A sum of squares for a multi-spin Ising model in a transverse field on an infinite decorated chain of three sites per cell

Each site has a spin ½ with Pauli matrices X, Y, Z, and a string is a product of these. H is the sum of h over all shifts of the site numbers by multiples of 3. Enclose the ground-state energy per cell, e₀, for
  (a) h = −3Z₁Z₂Z₄ − 2Z₁Z₃Z₄Z₆ − X₁ − 4X₂ − X₃
  (b) h = Z₁Z₂Z₄ + Z₁Z₃Z₄Z₆ − X₁ − 2X₂ − X₃
  (c) h = 2Z₁Z₂Z₄ − Z₁Z₃Z₄Z₆ − 3X₁ − 3X₂ − X₃

Bounds are rounded outwards (lower ones down, upper ones up). Unless stated otherwise, percentages come from the rounded numbers as printed.

(a) Giving each term its own lowest eigenvalue, e₀ ≥ −11. The aim is to write the energy as a constant plus squares A†A, whose means cannot be negative. H is unchanged by shifts. Average the ground state over them, and write ≃ between operators that then have equal means. In A†A, two strings with real coefficients leave a cross term only if they commute, and a relative factor i reverses that. Take
  A₁ = 2Y₄Z₅Z₇ + 3Z₁Y₃Z₄Z₆ − 3Z₁Z₃Y₄Z₆ + iZ₁Z₃Z₅Z₆Z₇
    A₁†A₁ = 23 − 12Z₁Z₃Z₅Z₆Z₇ − 18X₃X₄ − 6X₃Z₄Z₅Z₇
  A₂ = 8 − 6Z₁Z₃Z₄Z₆ − 3X₃ − Z₄Z₅Z₇ − 3X₄
    A₂² = 119 − 96Z₁Z₃Z₄Z₆ − 48X₃ − 16Z₄Z₅Z₇ − 48X₄ + 12Z₁Z₃Z₅Z₆Z₇ + 6X₃Z₄Z₅Z₇ + 18X₃X₄ ≃ 119 − 96Z₁Z₃Z₄Z₆ − 48X₃ − 16Z₁Z₂Z₄ − 48X₁ + 12Z₁Z₃Z₅Z₆Z₇ + 6X₃Z₄Z₅Z₇ + 18X₃X₄
  A₃ = 4Z₂ − 3iY₂ − 2Z₁Z₄
    A₃†A₃ = 29 − 24X₂ − 16Z₁Z₂Z₄
Let W = A₁†A₁ + A₂² + 8A₃†A₃, and compare it with the energy term by term:
operator | coefficient in W | in 48h
Z₁Z₂Z₄ | −16 + 8·(−16) = −144 | −144
Z₁Z₃Z₄Z₆ | −96 | −96
X₁ | −48 | −48
X₂ | 8·(−24) = −192 | −192
X₃ | −48 | −48
Z₁Z₃Z₅Z₆Z₇ | −12 + 12 = 0 | 0
X₃X₄ | −18 + 18 = 0 | 0
X₃Z₄Z₅Z₇ | −6 + 6 = 0 | 0
1 | 23 + 119 + 8·29 = 374 | 0
So 48h ≃ W − 374. As ⟨W⟩ ≥ 0, e₀ ≥ −187/24 ≥ −7.7917.

For an upper bound, take these blocks side by side (unnormalized, with Z = 1 on ↑), repeated every three sites:
  2|↑↑⟩ + |↓↑⟩ on sites 2 and 4, with ⟨X₂⟩ = 4/5, ⟨X₄⟩ = 0, ⟨Z₄⟩ = 1, ⟨Z₂Z₄⟩ = 3/5
  7|↑⟩ + |↓⟩ on site 3, with ⟨X₃⟩ = 7/25, ⟨Z₃⟩ = 24/25
A term's mean is the product of its parts' means in the blocks. This gives ⟨h⟩ = −3·(3/5) − 2·(24/25)·(24/25) − 4·(4/5) − 7/25 = −7.1232.

Hence −7.7917 ≤ e₀ ≤ −7.1232, a gap of 9.4% of the trial energy's depth below the spectrum's mean (at 0). A ring of 12 sites gives −7.447 (uncertified). Of the unrounded lower bound's slack in that ring, in shares rounded to add up, the squares in turn hold 58%, 30%, 12%.

(b) Term by term, e₀ ≥ −6. Average as before. Take
  A₁ = 6X₁ − 5X₃ − 2iY₁Z₂Z₄
    A₁†A₁ = 65 − 60X₁X₃ + 24Z₁Z₂Z₄
  A₂ = 6 + 2Z₁Z₂Z₄ − 5X₂
    A₂² = 65 + 24Z₁Z₂Z₄ − 60X₂
  A₃ = 2 + Z₁Z₃Z₄Z₆ − X₁ − X₃
    A₃² = 7 + 4Z₁Z₃Z₄Z₆ − 4X₁ − 4X₃ + 2X₁X₃
Let W = A₁†A₁ + 4A₂² + 30A₃²:
operator | in W | in 120h
Z₁Z₂Z₄ | 24 + 4·24 = 120 | 120
Z₁Z₃Z₄Z₆ | 30·4 = 120 | 120
X₁ | 30·(−4) = −120 | −120
X₂ | 4·(−60) = −240 | −240
X₃ | 30·(−4) = −120 | −120
X₁X₃ | −60 + 30·2 = 0 | 0
1 | 65 + 4·65 + 30·7 = 535 | 0
So 120h ≃ W − 535. Thus e₀ ≥ −107/24 ≥ −4.4584.

For an upper bound, start from the state with X₁ = X₂ = X₃ = X₄ = X₅ = X₆ = 1, repeated every six sites. With c = cos θ and s = sin θ, U = exp(iθG/2) has U†PU = cP + i·sPG if P anticommutes with G. Apply U, with all its repeats, in turn for
  G = Y₄Z₅Z₇, c₁ = 24/25, s₁ = −7/25
  G = Z₁Y₂Z₄, c₂ = 24/25, s₂ = −7/25
  G = Z₄Y₆Z₇Z₉, c₃ = 24/25, s₃ = −7/25
Only products of the fixed strings have nonzero means in the starting state, so ⟨Z₁Z₂Z₄⟩ = s₂ = −7/25, ⟨Z₁Z₃Z₄Z₆⟩ = 0, ⟨X₁⟩ = ⟨X₄⟩ = c₁c₂c₃ = 13824/15625, ⟨X₂⟩ = c₂ = 24/25, ⟨X₃⟩ = ⟨X₆⟩ = c₃ = 24/25, ⟨Z₄Z₅Z₇⟩ = s₁ = −7/25, ⟨Z₄Z₆Z₇Z₉⟩ = s₃ = −7/25, ⟨X₅⟩ = c₁ = 24/25. The terms of h and of its shift by 3 give e₀ ≤ [−7/25 − 13824/15625 − 2·(24/25) − 24/25 − 7/25 − 7/25 − 13824/15625 − 2·(24/25) − 24/25]/2 ≤ −4.1847.

Hence −4.4584 ≤ e₀ ≤ −4.1847, a gap of 6.5% of the trial energy's depth below the spectrum's mean (at 0). A ring of 12 sites gives −4.268. The squares hold 13%, 15%, 72%.

(c) Term by term, e₀ ≥ −10. Average as before. Take
  A₁ = 7 − 2Z₁Z₃Z₄Z₆ − 7X₄ + 2iZ₁Y₂Z₄
    A₁†A₁ = 106 − 28Z₁Z₃Z₄Z₆ − 98X₄ − 28Z₁Y₂Y₄ ≃ 106 − 28Z₁Z₃Z₄Z₆ − 98X₁ − 28Z₁Y₂Y₄
  A₂ = 3 − Z₁Z₃Z₄Z₆ − 3X₆
    A₂² = 19 − 6Z₁Z₃Z₄Z₆ − 18X₆ ≃ 19 − 6Z₁Z₃Z₄Z₆ − 18X₃
  A₃ = 8 + 5Z₁Z₂Z₄ − 7X₂ − 2iZ₁Z₂Y₄
    A₃†A₃ = 142 + 80Z₁Z₂Z₄ − 112X₂ − 20X₄ + 28Z₁Y₂Y₄ ≃ 142 + 80Z₁Z₂Z₄ − 112X₂ − 20X₁ + 28Z₁Y₂Y₄
Let W = A₁†A₁ + 2A₂² + A₃†A₃:
operator | in W | in 40h
Z₁Z₂Z₄ | 80 | 80
Z₁Z₃Z₄Z₆ | −28 + 2·(−6) = −40 | −40
X₁ | −98 − 20 = −118 | −120
X₂ | −112 | −120
X₃ | 2·(−18) = −36 | −40
Z₁Y₂Y₄ | −28 + 28 = 0 | 0
1 | 106 + 2·19 + 142 = 286 | 0
So 40h ≃ W − 286 − 2X₁ − 8X₂ − 4X₃. As ⟨W⟩ ≥ 0 and no string's mean exceeds 1 in size, e₀ ≥ (−286 − 2 − 8 − 4)/40 = −15/2 = −7.5.

For an upper bound, start from the state with X₁ = X₂ = X₃ = 1, repeated every three sites. Apply U, with all its repeats, for
  G = Z₁Y₂Z₄, c₁ = 40/41, s₁ = −9/41
Then ⟨Z₁Z₂Z₄⟩ = s₁ = −9/41, ⟨Z₁Z₃Z₄Z₆⟩ = 0, ⟨X₁⟩ = c₁² = 1600/1681, ⟨X₂⟩ = c₁ = 40/41, ⟨X₃⟩ = 1. This gives ⟨h⟩ = 2·(−9/41) − 3·(1600/1681) − 3·(40/41) − 1 ≤ −7.2212.

Hence −7.5 ≤ e₀ ≤ −7.2212, a gap of 3.9% of the trial energy's depth below the spectrum's mean (at 0). A ring of 12 sites gives −7.292. The squares hold 58%, 13%, 24%, and the leftover terms 5%.